Density-matrix bounds for silylketene (H₃SiCHCO) as the C1–C2 bond stretches, (8e, 7o)

The model geometry is Cs, with these bond lengths in Å: C1–O 1.16; C1–C2 1.32; Si–C2 1.87; C2–H1 1.08; Si–H2, Si–H3 1.49; Si–H4 1.49. Angles: O–C1–C2 180°, C1–C2–Si 120°, H1–C2–Si 121°, H4–Si–C2 109°, H2–Si–C2 111°. Dihedrals: H2–Si–C2–C1 −120°, C1–C2–Si–H4 0°, H1–C2–Si–H4 180°. From there C1–C2 is set to r = 1.1, 1.32, 1.6, 1.9, 2.2, 2.6 and 3.3 Å, the pieces moving rigidly. At each point H is the Coulomb Hamiltonian of 8 electrons in the 7 natural orbitals of a ¹A′ CASSCF/6-31G solution, with 15 inner orbitals (13 a′, 2 a″) kept full. This finite model is defined by its integrals in double precision, and its lower bounds say nothing about the continuum.

Orbitals at 1.32 Å (Cs labels; main atomic weights):
1 (a′): σ(C1–C2); C2 2p 41%, C1 2s 28%
2 (a″): π(C1–O); O 2p 51%, C1 2p 40%
3 (a″): mixed; C2 2p 55%, O 2p 34%
4 (a′): π(C1–O); O 2p 69%, C1 2p 29%
5 (a″): π*(C1–O, C1–C2); C1 2p 52%, C2 2p 32%
6 (a′): π*(C1–O); C1 2p 62%, O 2p 29%
7 (a′): σ*(C1–C2); C1 2s 39%, C2 2p 32%

E(r) is H's lowest singlet eigenvalue, in millihartree (mEh) from −441.685 hartree. The correlation energy will mean its depth below the restricted Hartree–Fock solution of H that is reached from Φ, the closed-shell determinant of these orbitals with most weight in that state. How do the lower bounds hold up along this path, and do MP2 or coupled cluster fall below them?

Energy bounds are rounded outwards (lower ones down, upper ones up), and MP2, CCSD and CCSD(T) energies towards E. The bounds' gaps, and the percentages that follow, come from the printed numbers.

⟨H⟩ is linear in the one- and two-electron density matrices (the moments), so its minimum under conditions that every state obeys is a lower bound, here certified in interval arithmetic. The minimizing moments are called the optimum. With annihilators a, occupations n = a†a and their total N, ⟨B†B⟩ ≥ 0 for any linear combination B of monomials aa (D), a†a† (Q) or a†a (G). For aaa (T1) or a†aa (T2), the three-electron terms cancel in ⟨B†B + BB†⟩ ≥ 0. The moments are spin-invariant, and obey the sum rules ⟨X(N − 8)⟩ = ⟨XS_z⟩ = 0 for X = 1 or a†a.

Full CI gives the trial state Ψ (¹A′), which is numerically exact, so the gaps below are the lower bounds' own slack.
r | natural occupations | weight of Φ | correlation energy | E ≤
1.1 Å | 1.99 1.99 1.97 1.95 0.05 0.05 0.01 | 0.95 | 85.3 | −7.555
1.32 Å | 1.98 1.98 1.96 1.94 0.07 0.06 0.02 | 0.93 | 103 | −104.604
1.6 Å | 1.97 1.96 1.93 1.93 0.10 0.07 0.04 | 0.90 | 122 | −61.531
1.9 Å | 1.96 1.94 1.93 1.92 0.11 0.07 0.07 | 0.88 | 126 | 14.649
2.2 Å | 1.96 1.94 1.94 1.72 0.29 0.08 0.07 | 0.79 | 117 | 64.47
2.6 Å | 1.98 1.94 1.94 1.44 0.56 0.07 0.07 | 0.67 | 117 | 57.669
3.3 Å | 1.98 1.94 1.94 1.76 0.24 0.06 0.06 | 0.83 | 109 | 39.318

Lower bounds, with each gap as a share of the correlation energy:
r | DQ | DQG | DQG+T1 | DQG+T1+T2
1.1 Å | −218 (247%) | −14.68 (8.4%) | −10.27 (3.2%) | −7.839 (0.33%)
1.32 Å | −366 (254%) | −114.69 (9.8%) | −108.49 (3.8%) | −105.140 (0.52%)
1.6 Å | −407 (283%) | −76.76 (12%) | −67.62 (5.0%) | −62.675 (0.94%)
1.9 Å | −444 (364%) | −8.3 (18%) | 5.53 (7.2%) | 12.710 (1.5%)
2.2 Å | −538 (515%) | 37.5 (23%) | 53.11 (9.7%) | 62.29 (1.9%)
2.6 Å | −625 (583%) | 45.81 (10%) | 52.90 (4.1%) | 56.635 (0.88%)
3.3 Å | −696 (675%) | 31.32 (7.3%) | 35.72 (3.3%) | 38.493 (0.76%)
mean seconds | 0.05 | 0.09 | 0.2 | 1.4

Next is the DQG optimum, uncertified. An eigenvalue is the least value of a condition's mean square over B with coefficients of norm 1 (– if above −10⁻⁵). At 2.2 Å and 2.6 Å another singlet is so close that the optimum may resemble a mixture of states.
r | DQG gap | largest difference from Ψ's occupations | T1 eigenvalue | T2 eigenvalue | gap closed by T1
1.1 Å | 7.125 | 0.0084 | −0.0042 | −0.0060 | 62%
1.32 Å | 10.086 | 0.011 | −0.0071 | −0.0098 | 61%
1.6 Å | 15.229 | 0.021 | −0.013 | −0.018 | 60%
1.9 Å | 22.949 | 0.046 | −0.022 | −0.030 | 60%
2.2 Å | 26.97 | 0.065 | −0.031 | −0.042 | 58%
2.6 Å | 11.859 | 0.088 | −0.020 | −0.041 | 60%
3.3 Å | 7.998 | 0.020 | −0.025 | −0.065 | 55%

At 1.32 Å, Ψ has the leading weights |2222000⟩ 0.929, |2220020⟩ 0.019, |2202200⟩ 0.014 (digits are occupations of that point's natural orbitals, in order). The DQG optimum violates T1, for example on orbitals 1 [σ(C1–C2)], 6 [π*(C1–O)] and 7 [σ*(C1–C2)]. For B = a₇↑a₆↓a₁↑ (braces are anticommutators), {B†, B} = n₁↑n₆↓n₇↑ + (1−n₁↑)(1−n₆↓)(1−n₇↑) = 1 − n₁↑ − n₆↓ − n₇↑ + n₁↑n₆↓ + n₁↑n₇↑ + n₆↓n₇↑ has the mean 0.001 in Ψ, but −0.002 in that optimum. Alone, this inequality gives E ≥ −114.54, closing 1.5% of the gap.

That optimum also violates T2, for example on orbitals 1 [σ(C1–C2)], 2 [π(C1–O)], 3 [mixed] and 6 [π*(C1–O)]. Take B₁ = a†₂↓a₆↑a₁↑ and B₂ = a†₃↓a₆↑a₁↑.
rounded mean of | Ψ | DQG
{B₁†, B₁} = n₁↑(1−n₂↓)n₆↑ + (1−n₁↑)n₂↓(1−n₆↑) = n₂↓ − n₁↑n₂↓ + n₁↑n₆↑ − n₂↓n₆↑ | 0.0109 | 0.0049
{B₂†, B₂} = n₁↑(1−n₃↓)n₆↑ + (1−n₁↑)n₃↓(1−n₆↑) | 0.0078 | 0.0016
{B₁†, B₂} = −[n₁↑n₆↑ − (1−n₁↑)(1−n₆↑)]a†₃↓a₂↓ = (1 − n₁↑ − n₆↑)a†₃↓a₂↓ | −0.0041 | −0.0056
In the last column the cross term's size exceeds the Cauchy–Schwarz limit √(0.0049×0.0016) = 0.0028. For B = B₁ + B₂, ⟨B†B + BB†⟩ = 0.0049 + 0.0016 − 2×0.0056 = −0.0047, against 0.0105 in Ψ. Alone, this 2×2 block gives E ≥ −114.61, closing 0.8% of the gap.

At 2.2 Å, where the DQG gap is largest in mEh, Ψ has the leading weights |2222000⟩ 0.791, |2220200⟩ 0.122, |2112011⟩ 0.020. The DQG optimum violates T1, for example on orbitals 2 [π(C1–O)], 4 [C2 2p] and 6 [π*(C1–O, C1–C2)]. For B = a₆↑a₄↑a₂↑, {B†, B} = n₂↑n₄↑n₆↑ + (1−n₂↑)(1−n₄↑)(1−n₆↑) = 1 − n₂↑ − n₄↑ − n₆↑ + n₂↑n₄↑ + n₂↑n₆↑ + n₄↑n₆↑ has the mean 0.004 in Ψ, but −0.016 in that optimum. Alone, this inequality gives E ≥ 37.9, closing 1.5% of the gap.

That optimum also violates T2, for example on orbitals 1 [σ(C1–C2)], 4 [C2 2p] and 7 [π*(C1–O)]. For B = a†₄↓a₇↑a₁↑, {B†, B} = n₁↑(1−n₄↓)n₇↑ + (1−n₁↑)n₄↓(1−n₇↑) = n₄↓ − n₁↑n₄↓ + n₁↑n₇↑ − n₄↓n₇↑ has the mean 0.013 in Ψ, but −0.012 in that optimum. Alone, this inequality gives E ≥ 37.8, closing 1.1% of the gap.

At 3.3 Å, Ψ has the leading weights |2222000⟩ 0.826, |2220200⟩ 0.111, |2112011⟩ 0.020. The DQG optimum violates T1, for example on orbitals 2 [π(C1–O)], 4 [on C2] and 5 [C2 2p]. Take B₁ = a₄↓a₄↑a₂↑ and B₂ = a₅↓a₅↑a₂↑.
rounded mean of | Ψ | DQG
{B₁†, B₁} = n₂↑n₄↑n₄↓ + (1−n₂↑)(1−n₄↑)(1−n₄↓) = 1 − n₂↑ − n₄↑ − n₄↓ + n₂↑n₄↑ + n₂↑n₄↓ + n₄↑n₄↓ | 0.861 | 0.903
{B₂†, B₂} = n₂↑n₅↑n₅↓ + (1−n₂↑)(1−n₅↑)(1−n₅↓) | 0.139 | 0.085
{B₁†, B₂} = [n₂↑ + (1−n₂↑)]a†₄↑a†₄↓a₅↓a₅↑ = a†₄↑a†₄↓a₅↓a₅↑ | −0.323 | −0.319
In the last column the cross term's size exceeds the Cauchy–Schwarz limit √(0.903×0.085) = 0.277. For B = B₁ + 3B₂, ⟨B†B + BB†⟩ = 0.903 + 9×0.085 − 6×0.319 = −0.246, against 0.174 in Ψ. Alone, this 2×2 block gives E ≥ 31.47, closing 1.9% of the gap.

MP2, CCSD (iterated from the CISD amplitudes) and CCSD(T) are floating-point values for the same H, on the restricted Hartree–Fock solution that Φ relaxes to.
r | HOMO–LUMO gap (hartree) | MP2 | CCSD | CCSD(T)
1.1 Å | 0.73 | 7.3 | −4.8 | −7.16
1.32 Å | 0.64 | −84.5 | −100.5 | −103.89
1.6 Å | 0.52 | −35.7 | −55.1 | −60.11
1.9 Å | 0.47 | 47.1 | 23.1 | 17.0
2.2 Å | 0.39 | 96.4 | 70.3 | 65.51
2.6 Å | 0.39 | 93.4 | 62.7 | 58.76
3.3 Å | 0.42 | 66.4 | 43.5 | 40.15
All the values shown lie above the upper bounds, and so above E.

One point's lower bound and another's upper bound enclose E(3.3 Å) − E(1.32 Å), which the trial energies put at 143.922.
conditions | at least | at most | width over that
DQG | 31.32 − (−104.604) = 135.924 | 39.318 − (−114.69) = 154.008 | 13%
DQG+T1 | 35.72 − (−104.604) = 140.324 | 39.318 − (−108.49) = 147.808 | 5.2%
DQG+T1+T2 | 38.493 − (−104.604) = 143.097 | 39.318 − (−105.140) = 144.458 | 0.95%
DQG proves that 1.32 Å is the lowest of these points in this orbital space, whereas DQ cannot rule out 1.1 Å, 1.6 Å, 1.9 Å, 2.2 Å, 2.6 Å or 3.3 Å.